Inner projections for two electrons on a sphere around a magnetic monopole, with truncated Coulomb repulsion

Two electrons on a sphere that is pierced evenly by two flux quanta have H = ½(π₁² + π₂²) + V, with V = 20/(1 + r) along the chord r, for unit radius. The π are kinetic momenta, every Landau level is kept, and there is no Zeeman term. E is the lowest level with total angular momentum 0, whose states are spatially symmetric.

Bounds are rounded outwards (lower ones down, upper ones up). Gaps come from the printed numbers.

Write the state as f(r) times the free state in the lowest Landau level. On f, H = 1 + K + V, and means ⟨…⟩ have the weight r⁵ on [0, 2]. Here Krᵏ = ¼k(k + 6) rᵏ − k(k + 4) rᵏ⁻², so Kr² = −12 + 4r² and Kr³ = −21r + (27/4)r³. Its levels are 0, 4, 10, 18, … ⟨Krᵏ⟩ = 0 and ⟨r⟩ = 12/7 give ⟨r²⟩ = 3, ⟨r³⟩ = 16/3, ⟨r⁴⟩ = 48/5, ⟨r⁵⟩ = 192/11, ⟨r⁶⟩ = 32 and ⟨r⁷⟩ = 768/13.

Schwarz's inequality gives V ≥ |g⟩⟨g|/⟨g²/V⟩ for any g. Choosing g = (K − ε)f makes this weaker repulsion solvable: it lifts as many of K's levels above ε as the quadratic form G = ⟨fg⟩ + ⟨g²/V⟩ has negative directions. Try f = 1, with Kf = 0 and 1/V = (1 + r)/20:
⟨(1 + r)f²⟩ = ⟨1 + r⟩ = 1 + 12/7 = 19/7.
So G = (19/140)ε² − ε, negative from 0 to 7.368. K's next level is 4, so this proves only E − 1 ≥ 4.

At ε = 7.322, two levels must be lifted:
f = 1 − 0.24r² − 0.043r³
g = −4.442 + 0.903r + 0.79728r² + 0.024596r³
⟨fg⟩ ≈ −0.2548
⟨g²/V⟩ ≈ 0.1070;
f = 1 + 0.56r² − 0.022r³
g = −14.042 + 0.462r − 1.86032r² + 0.012584r³
⟨fg⟩ ≈ ⟨−14.042 + 0.462r − 9.72384r² + 0.580228r³ − 1.051943r⁴ + 0.04797408r⁵ − 0.000276848r⁶⟩ ≈ −48.59712
⟨g²/V⟩ ≈ ⟨9.858888 + 9.210148r + 1.974193r² + 2.519316r³ + 0.07000367r⁴ + 0.1712799r⁵ − 0.002333109r⁶ + 7.917853×10⁻⁶r⁷⟩ ≈ 48.59410.
G ≈ [[−0.1478, 0.000351], [0.000351, −0.00302]] is negative definite, so E − 1 ≥ 7.322. Bazley's projection on 1, 2, 4, 8 and 16 of K's eigenfunctions gives 4.000, 7.322440, 7.3224554, 7.32246038 and 7.322460497.

Building f from the first n of 1, r², r³, …, with Rayleigh–Ritz in the same, encloses E − 1. Gaps are relative to V's shift of this level, about 7.32.
n | lower | upper | gap | time
2 | 7.322440 | 7.322493 | 0.00072% | 10 ms
3 | 7.322448 | 7.322470 | 0.00030% | 10 ms
4 | 7.3224593 | 7.3224610 | 2.3×10⁻⁵% | 20 ms
6 | 7.322460487 | 7.322460501 | 1.9×10⁻⁷% | 30 ms
So, with Bazley's lower bound, 8.322460497 ≤ E ≤ 8.322460501.